Anisotropic chiral Rabi model with a Stark term: lowest level of a sector

A doublet (σz = ±1, σ₊ = σ₋† = |↑⟩⟨↓|) couples to untruncated oscillators a and b. In units of a's quantum,
H = a†a + 0.75b†b + σz − 0.25σz a†a + 0.8(aσ₊ + a†σ₋) + 0.4(b†σ₊ + bσ₋).
Enclose the lowest energy E among the states that H connects to |0,0,↓⟩ (no quanta in a, none in b).

Bounds are rounded outwards (lower ones down, upper ones up). Gaps, misses and percentage errors come from the printed numbers.

aσ₊ annihilates |0,0,↓⟩, and b†σ₊ and a†σ₋ alternately generate |0,0,↓⟩, |0,1,↑⟩, |1,1,↓⟩, |1,2,↑⟩, |2,2,↓⟩, …. In this chain d(n) = ⟨n|H|n⟩ and β(n) = ⟨n−1|H|n⟩², counting sites from 0.
|j,j,↓⟩: d(2j) = j + 0.75j − 1 + 0.25j = 2j − 1, β(2j) = 0.64j.
|j,j+1,↑⟩: d(2j+1) = j + 0.75(j+1) + 1 − 0.25j = 1.5j + 1.75, β(2j+1) = 0.16(j+1).
Thus d = −1, 1.75, 1, 3.25, 3, 4.75, 5, 6.25, … and β = 0, 0.16, 0.64, 0.32, 1.28, 0.48, 1.92, 0.64, ….

For any weight q > 0, a link can lower the energy by at most qψ(n)² + (β/q)ψ(n−1)², by a completed square. So H ≥ diag R, with R(n) = d(n) − q(n) − β(n+1)/q(n+1) and q(0) = 0. The weights q(2j) = 1.25j and q(2j+1) = 1.25(j+1) give
R(2j) = 2j − 1 − 1.25j − 0.128 = 0.75j − 1.128,
R(2j+1) = 1.5j + 1.75 − 1.25(j+1) − 0.512 = 0.25j − 0.012.
So R = −1.128, −0.012, −0.378, 0.238, 0.372, … and E ≥ R(0) = −1.128.

Now keep sites 0 to 3 exact. Beyond site 3, R(n) ≥ R(4) = 0.372 ≥ x = −1.0644, so there the pivots of H − x, eliminated inwards by p(n) = d(n) − x − β(n+1)/p(n+1), are at least q(n). From q(4) = 2.5, rounding down:
p(3): 4.3144 − 1.28/2.5 → 3.8024
p(2): 2.0644 − 0.32/3.8024 → 1.9802
p(1): 2.8144 − 0.64/1.9802 → 2.4912
p(0): 0.0644 − 0.16/2.4912 → 0.0001
All are positive, so E ≥ −1.0644. The state ψ = (100, −16, 6, −1) has Σψ² = 10293 and Σdψ² = −10000 + 448 + 36 + 3.25 = −9512.75, and the links subtract 2(1600√0.16 + 96√0.64 + 6√0.32) ≥ 1440.3, so ⟨H⟩ ≤ (−9512.75 − 1440.3)/10293 ≤ −1.0641.

The coupling lowers the level by S = d(0) − E ≈ 0.0642. Each row is a separate certificate, whose pivots keep more digits than the worked ones.
last site kept | lower (pivots) | upper (chain cut there) | gap/S | time
1 | −1.070 | −1.057 | 0.20 | 2 ms
2 | −1.06442 | −1.06390 | 0.0081 | 3 ms
3 | −1.064231 | −1.064190 | 6.4e-4 | 2 ms
4 | −1.06421491 | −1.06421406 | 1.3e-5 | 3 ms
5 | −1.064214653 | −1.064214600 | 8.3e-7 | 5 ms

The bound −1.128 misses by 99% of S, of which 49% is ⟨R⟩ − R(0) and 51% the dropped squares. Uncertified, ⟨a†a⟩ ≈ 0.00416, ⟨b†b⟩ ≈ 0.0293 and ⟨σz⟩ ≈ −0.950.

Second-order perturbation theory about site 0 gives −1 − 0.16/2.75 ≈ −1.05818, which is too high by 9.4% of S. Fourth order adds (0.16/2.75²)(0.16/2.75 − 0.64/2) ≈ −0.00554, and the sum, −1.06372, is too high by 0.77% of S.

With the couplings scaled by λ, new round weights, and the miss and S taken from each row's upper bound:
λ | bound from the least R | E | its miss/S
0.25 | −1.00800 | [−1.00366, −1.00365] | 119%
0.5 | −1.0320 | [−1.0149, −1.0148] | 116%
1.5 | −1.2400 | [−1.1649, −1.1648] | 46%
2 | −1.512 | [−1.355, −1.354] | 45%
3 | −2.330 | [−2.191, −2.190] | 12%